Ground state of 20 particles with the Coulomb repulsion 1/r in a 2D quartic trap

20 identical classical particles move in 2 dimensions, each with the energy U = ρ⁴/4 at distance ρ from the centre. Each of the 190 pairs adds v = 1/r, with r the straight-line distance. Enclose the lowest energy E₀ over all configurations.

Bounds are rounded outwards (lower ones down, upper ones up). Gaps come from the printed bounds.

The tangent in r² at r = 2.11 gives v ≥ 0.7109 − 0.053226r² (rounded outwards). As Σ_pairs r² ≤ 20 Σρ², each particle is left with U − 1.06452ρ² ≥ −1.1333, and E₀ ≥ 112.4. A regular 20-gon at ρ = 1.58 has the distances 0.494, 0.976, 1.435, 1.857, 2.234, 2.556, 2.816, 3.005, 3.121, 3.16. Unrounded, they give v = 2.023, 1.024, 0.6971, 0.5384, 0.4475, 0.3912, 0.3552, 0.3327, 0.3204, 0.3165, with U = 1.558, so E₀ ≤ 157.0.

The best of 600 numerical descents (one mirror line), with its particles grouped by ρ, and with distances and energies from the unrounded positions:
particles | ρ | azimuths φ (°) | nearest r | ΣU | Σv within
1 | 0.007 | 180 | 0.987 | 5×10⁻¹⁰ | 0
6 | 0.99 | 30 90 150 210 270 330 | 0.76 to 0.78 | 1.443 | 11.071
13 | 1.67 to 1.75 | 0 27 56 83 111 138 167 193 222 249 277 304 333 | 0.76 to 0.82 | 27.878 | 42.273
Pairs between rows add 6.059 (1 with 2), 7.602 (1 with 3), 50.278 (2 with 3). The total, verified and rounded up, gives E₀ ≤ 146.605.

Let K(x, x′) = Σ_m K_m(ρ, ρ′) cos m(φ − φ′). If each K_m is a positive semidefinite form in a few functions of ρ, then Σ_ij K, with i = j included, is a sum of squares. Subtracting it and sharing the one-body terms among the pairs gives E₀ ≥ 190 min [v − 2K(x, x′) + W(x) + W(x′)] with W = [U − K(x, x)]/19. With functions adapted to the trial configuration above, a semidefinite program picks K at sampled positions, and the minimum is then bounded rigorously on small cells, and far out by the growth of U. Its dual, the relaxed optimum, is a pair distribution that no configuration need have. The table gives its (uncertified) particle count and mean ρ in zones cut midway between the rows above. Gaps are relative to 20a|v′(a)| = 25.5, with a = 0.784 the median nearest distance.
functions for m = 0, 1, … | relaxed optimum | lower bound | gap | seconds
3 2 1 1 1 | 1.09 at 0.24, 3.28 at 1.07, 15.63 at 1.58 | 138.07 | 33% | 5.4
4 3 2 2 1 1 1 | 1.73 at 0.4, 3.19 at 1.17, 15.08 at 1.61 | 143.07 | 14% | 5.3
6 4 3 3 3 2 2 1 1 1 1 | 0.12 at 0.39, 5.24 at 0.83, 14.64 at 1.67 | 145.824 | 3.1% | 7.1
7 6 5 5 4 4 4 3 3 2 2 2 1 1 1 | 0.67 at 0.02, 6.02 at 0.96, 13.31 at 1.7 | 146.535 | 0.27% | 11
10 8 8 7 7 6 6 5 5 4 4 4 3 3 2 2 2 2 1 1 1 | 0.75 at ≈0, 5.99 at 0.96, 13.26 at 1.7 | 146.569 | 0.14% | 38

A harmonic costs nothing on a thin ring where its own sum vanishes. On the trial's largest row, the unrounded angles give Σ_ij cos m(φ − φ′) = 0.0004, 4×10⁻⁸, 0, 5×10⁻⁹, 3×10⁻⁸, 0.15, 0.2, 0.0001, 1×10⁻⁷, 2×10⁻⁹, 1×10⁻⁶, 0.05, 167.46, 0.09 for m = 1 to 14. Most of the best kernel's gap of 0.036 is lost in passing from sampled positions to whole cells.

The number n of particles with ρ < 0.5 is 1 in the trial and 0.75 in the best kernel's relaxed optimum. Once n is fixed, pairs with two, one or no particles there can have separate minima. For n = 1 a new kernel gives 19 × 0.775793 + 171 × 0.770963 ≥ 146.574. One more kernel is made for n = 0 and one for n = 2 to 20 together (123 s in all), and each n takes the best bound from any kernel, the earlier ones included:
n | E, at least
0 | 146.585
1 | 146.574
2 | 146.800
3 | 147.044
4 to 20 | 147.273
Bounds above 146.605 rule out all but n = 0 and 1 for a ground state. In all, 146.574 ≤ E₀ ≤ 146.605, a gap of 0.12% against the tangent's 134%.